Freezing one spin at a time: a lower bound for a 12-site piece of the triangular lattice in the Hubbard model

The sites, with one orbital each, lie on a triangular grid:

     1   2
   3       4   5   6
 7   8   9      10
          11  12

The 15 nearest-neighbour bonds are 1–2, 4–5–6, 7–8–9, 11–12, 1–3, 2–4, 3–7, 3–8, 4–9, 5–10, 6–10, 9–11 and 10–12. The Hamiltonian is H = −Σ tᵢⱼhᵢⱼ + U Σ nᵢ↑nᵢ↓, where hᵢⱼ = Σσ (c†ᵢσ cⱼσ + h.c.) hops along a bond. The hopping tᵢⱼ is 0.5 on 1–2 and 11–12, and 1 on the other bonds, with U = 4.

We bound E₀, the lowest energy of this finite lattice model with 10 electrons, from below using only 12×12 matrices.

Bounds are rounded outwards (lower ones down, upper ones up), unless marked “about”. Gaps and percentages come from the printed numbers.

The one-electron levels are −2.534, −2.262, −1.452, −1.059, −0.560, 0.051, 0.632, 0.670, 1.369, 1.393, 1.545 and 2.207, so 10 free electrons close a shell below a gap of 0.611. Minimizing the one-body part and the interaction separately gives about −15.73. From above, the best determinant found, which breaks spin symmetry with |n↑ − n↓| up to 0.84, gives −8.514 and a Lanczos vector of spin 0 over 627,264 determinants gives E₀ ≤ −10.077, a correlation energy of 1.563.

Every multiplet has a state with five electrons of each spin. Write H = H↑ + H↓, where H↑ has the up spins' one-body terms and half of the interaction. The down electrons don't move in H↑ (a Falicov–Kimball model), so its minimum is found by freezing them on five sites, raising those by 2, and filling the lowest five levels. H↓ has the same minimum. There are 792 patterns, in 396 symmetry classes, and all were bounded in interval arithmetic in 0.02 s. These are the lowest eight and the highest two. A bond is cut if just one of its ends holds a frozen electron.

frozen on | equivalent patterns | bonds cut | moving electrons there | energy ≥
{1, 6, 7, 8, 11} | 2 | 9 | 0.68 | −5.5381
{1, 6, 7, 10, 11} | 2 | 9 | 0.70 | −5.4611
{1, 4, 6, 7, 11} | 2 | 11 | 0.70 | −5.4557
{1, 5, 7, 8, 11} | 2 | 10 | 0.72 | −5.4331
{2, 3, 6, 7, 11} | 2 | 9 | 0.73 | −5.4127
{1, 2, 6, 7, 11} | 2 | 8 | 0.67 | −5.3984
{1, 2, 5, 7, 11} | 2 | 9 | 0.67 | −5.3917
{1, 7, 8, 10, 11} | 2 | 10 | 0.75 | −5.3906
{1, 2, 4, 5, 9} | 2 | 5 | 0.98 | −4.4307
{1, 2, 4, 9, 12} | 2 | 6 | 1.08 | −4.3712

With {1, 6, 7, 8, 11} frozen, the filled levels are −2.207, −1.541, −1.106, −0.525 and −0.160, and the next is 1.025. Before rounding, the filled levels add up to the table's first energy, so E₀ ≥ 2×(−5.5381) = −11.0762. That closes 82% of the distance from −15.73 to the upper bound and leaves 64% of the correlation energy.

Nothing yet makes the frozen and the moving electrons share one density, as the two spins do at Sᶻ = 0 in any multiplet. Adding Σ wᵢ(nᵢ↑ − nᵢ↓) to H↑ and subtracting it from H↓ leaves H unchanged, and keeps the halves mirror images. A moving electron now pays wᵢ and a frozen one −wᵢ. The table gives mean densities per spin and site for the pattern above, each rounded on its own, and tuned values of w, with w₁ = 0.

equivalent sites | frozen | moving | trial state | w
1, 12 | 1/2 | 0.40 | 0.46 | 0
2, 11 | 1/2 | 0.41 | 0.45 | 0
3, 10 | 0 | 0.58 | 0.39 | 0.1
4, 9 | 0 | 0.59 | 0.45 | 0.13
5, 8 | 1/2 | 0.39 | 0.38 | 0.07
6, 7 | 1 | 0.13 | 0.37 | −0.01

lowest patterns now | bonds cut | filled levels' sum ≥ | Σw over the pattern | energy ≥
{1, 3, 4, 5, 11} | 9 | −4.9856 | 0.3 | −5.2856
{1, 3, 4, 10, 11} | 11 | −4.9556 | 0.33 | −5.2856
{1, 4, 7, 10, 11} | 12 | −5.0648 | 0.22 | −5.2848
{1, 4, 5, 7, 11} | 10 | −5.0944 | 0.19 | −5.2844
{1, 3, 4, 6, 8} | 9 | −4.9939 | 0.29 | −5.2839
{1, 3, 4, 6, 11} | 10 | −5.0594 | 0.22 | −5.2794

So E₀ ≥ 2×(−5.2856) = −10.5712, and the gap shrinks by 51%, to 32% of the correlation energy. For other U and electron numbers N the same steps give:

U | N | a lowest pattern at w = 0 | bonds cut | E₀ ≥ | with tuned w | E₀ ≤ (determinant)
−4 | 10 | {1, 4, 8, 10, 11} | 13 | −28.395 | −28.215 | −25.933
0.5 | 10 | {2, 5, 6, 7, 11} | 9 | −14.849 | −14.751 | −14.671
2 | 10 | {1, 6, 7, 8, 11} | 9 | −12.808 | −12.493 | −11.560
8 | 10 | {1, 6, 7, 8, 11} | 9 | −9.226 | −8.695 | −5.704
16 | 10 | {1, 2, 6, 7, 11} | 8 | −7.966 | −7.428 | −4.374
4 | 4 | {2, 11} | 4 | −9.464 | −8.712 | −7.919
4 | 6 | {1, 2, 12} | 4 | −12.005 | −10.779 | −9.511
4 | 8 | {1, 2, 6, 7} | 6 | −12.316 | −11.507 | −9.672
4 | 12 | {2, 3, 5, 7, 9, 10} | 12 | −8.378 | −7.894 | −5.457
4 | 14 | {3, 4, 5, 6, 7, 8, 10} | 5 | −3.091 | −1.918 | 0.371
4 | 16 | {3, 4, 5, 6, 7, 8, 9, 10} | 4 | 4.540 | 5.459 | 7.470